The best shape of cluster for the Hubbard model on the Bernal stack of honeycomb lattices at n = 1

Spin-½ electrons move on an infinite three-dimensional lattice with sites A, B, C and D in each cell. Each cell's bonds, with the far end's cell offset in brackets, are of two types:
  α (in the layers): A–B, C–D, B–A(1,0,0), D–C(1,0,0), B–A(0,1,0), D–C(0,1,0), with t = 1
  β (between layers): B–C, C–B(0,0,1), with t = 0.5
Coordination numbers are 3 for A and D, and 5 for B and C.

  H = −Σ_bonds t T_ij + Σ_sites (U/2) q_i²,

with T_ij = Σ_σ (c†_iσ c_jσ + h.c.) and q_i = n_i − 1. Here U = 12. There is n = 1 electron per site, and e is the ground-state energy per site.

Which of these clusters of six sites gives the highest lower bound on e? Sites are named by position, so B100 is site B of cell (1,0,0).
  (a) A000 B000 C000 B001 C001 B002
  (b) B000 C000 A001 B001 C001 A011
  (c) A000 B000 C000 B001 A010 A100
  (d) B001 C010 A011 B011 C011 A111
  (e) C000 A001 B001 C001 A011 A101
  (f) A010 B010 C010 B100 A110 B110
  (g) A000 B000 C000 D000 A010 A100
  (h) D000 A010 B010 C010 D010 A110
  (i) B000 C000 D000 A010 B010 C010

Bounds are rounded outwards (lower ones down, upper ones up). Gaps come from the printed numbers.

Averaging a ground state over the lattice's symmetries keeps its energy and gives equivalent terms equal means. The equivalent sites are A ~ D and B ~ C. So if a cluster operator h has the same total coefficient, for each type of term, as one cell of H, then 4e = ⟨h⟩, which is at least the lowest level λ of h over all sectors of particle number and Sᶻ. Particle–hole symmetry makes a chemical potential unnecessary. A cluster's means refer to the lowest state of h, or to a mixture if there are several. A cell has six α bonds and two β bonds, so with the sites numbered as listed, equal weights are:
cluster | bonds | shape | weight of a bond (α, β) | of a site (A, B)
(a) | α 12, β 23 34 45 56 | path | 6, 1/2 | 2, 2/5
(b) | α 34 46, β 12 24 45 | tree | 3, 2/3 | 1, 1/2
(c) | α 12 25 26, β 23 34 | tree | 2, 1 | 2/3, 2/3
(d) | α 13 34 46, β 24 45 | tree | 2, 1 | 1, 1/2
(e) | α 23 35 36, β 13 34 | star | 2, 1 | 2/3, 2/3
(f) | α 12 25 45 56, β 23 | tree | 3/2, 2 | 1, 1/2
(g) | α 12 25 26 34, β 23 | tree | 3/2, 2 | 1/2, 1
(h) | α 14 23 36 45, β 34 | tree | 3/2, 2 | 1/2, 1
(i) | α 14 23 36 45, β 12 56 | 6-ring | 3/2, 1 | 1, 1/2

Upper bounds come from trial states. Uncorrelated sites, filled at random so as to minimize just the on-site terms, have energy 0. A Hartree–Fock state (local spins up to 0.48, hardly any net spin) gives e ≤ −0.2658. Separate rods holding 3/4 of the bonds, in matrix-product states of bond dimension 120, give e ≤ −0.2613. A gap is the distance from a lower bound to −0.2658, relative to the energy 0.2658 gained over the uncorrelated sites.

N lists the particle numbers in one optimal mixture, with uncertified probabilities.
cluster | equal weights | optimized weights | gap | N | seconds
(a) | −1.7309 | −1.2643 | 376% | 4 (0.051), 5 (0.253), 6 (0.629), 7 (0.013), 8 (0.051), others (0.003) | 0.6
(b) | −1.1247 | −0.7082 | 166% | 4 (0.01), 5 (0.14), 6 (0.70), 7 (0.14), 8 (0.01) | 0.4
(c) | −0.8524 | −0.5325 | 100% | 4 (0.008), 5 (0.059), 6 (0.866), 7 (0.059), 8 (0.008) | 0.3
(d) | −0.9213 | −0.5866 | 121% | 5 (0.045), 6 (0.910), 7 (0.045) | 0.4
(e) | −0.8342 | −0.5109 | 92% | 5 (0.08), 6 (0.84), 7 (0.08) | 0.2
(f) | −0.7267 | −0.5065 | 91% | 6 | 0.4
(g) | −0.7161 | −0.5325 | 100% | 5 (0.024), 6 (0.949), 7 (0.024), others (0.003) | 0.3
(h) | −0.7217 | −0.7217 | 172% | 6 | 0.2
(i) | −0.7427 | −0.7427 | 179% | 6 | 0.2

Cluster (f) is best after optimization, while with equal weights (g) is best. More bonds do not settle it: (i) has 6, against 5 in (f). Reweighting helps (a) most, by 0.4666.

The weights of (a) round to
  h = −6 T_12 − T_23 + 12 q_1² + 12 q_2².
With 0, 1, 2, … electrons the lowest levels are about 24.00, 5.97, −5.054, −5.057, −5.057, −5.057, −5.057, −5.057, −5.057, −5.057, −5.054, 5.97, 24.00. The proved minimum gives e ≥ −5.0573/4 ≥ −1.2644. A separate certificate, not shown, has less rounded coefficients, and its own minimum over all particle numbers gives −1.2643.

The weights of (e) round to
  h = −6(T_23 + T_35 + T_36)/3 − (T_13 + T_34)/2 + 12(q_2² + q_5² + q_6²)/3 + 12 q_3².
The levels are about 24.00, 10.68, 4.84, 1.27, −2.017, −2.044, −2.044, −2.044, −2.017, 1.27, 4.84, 10.68, 24.00. The proved minimum gives e ≥ −2.0436/4 = −0.5109.

For (f), h is the sum over rows of the coefficient times the average of the operators.
operators | equal share | mean at equal shares (uncertified) | optimized coefficient, rounded
T_ij on α bonds, total −6:
  T_12 | 1/4 | 0.88 | −1.07
  T_25 | 1/4 | 0.56 | −2.48
  T_45, T_56 | 1/2 | 0.82 | −2.45
q_i² on A and D, total 12:
  q_1² | 1/2 | 0.07 | 0.36
  q_5² | 1/2 | 0.15 | 11.64
q_i² on B and C, total 12:
  q_2² | 1/4 | 0.15 | 10.65
  q_3² | 1/4 | 0.05 | 0.29
  q_4², q_6² | 1/2 | 0.07 | 1.06
The terms that leave no choice add −T_23.
The levels are about 24.00, 10.13, 0.17, −0.65, −1.39, −1.77, −2.026, −1.77, −1.39, −0.65, 0.17, 10.13, 24.00. The proved minimum gives e ≥ −2.0257/4 ≥ −0.5065. Equal weights let ⟨T_12⟩ exceed ⟨T_25⟩ by 0.32, and the optimum brings both to about 0.59.

The gap 0.2407 of (f) splits among the terms of H by the difference of their uncertified means:
term | coefficient per site | mean in the bound | in the best trial state | part of the gap
T_ij on α bonds | −1.5 | 0.5930 | 0.3229 | 0.405
T_ij on β bonds | −0.25 | 0.5546 | 0.1595 | 0.099
q_i² on A and D | 3 | 0.0888 | 0.0399 | −0.147
q_i² on B and C | 3 | 0.0851 | 0.0463 | −0.116

Two shapes can share H, each adding its own λ. Pairing (f) with (e) gives −0.4435, with (g) −0.4736, with (c) −0.4742, with (d) −0.4955 and with (b) −0.4984, and pairing it with (a), (h) or (i) gains nothing at this precision.

Result: −0.4435 ≤ e ≤ −0.2658, a gap of 67%. The lower bound comes from pairing (f) with (e), by a separate certificate that is not shown.

With U tripled, the optimized bounds become (a) −0.4943, (b) −0.2528, (c) −0.1789, (d) −0.1940, (e) −0.1725, (f) −0.1599, (g) −0.1789, (h) −0.2578 and (i) −0.2642, so the lead is unchanged.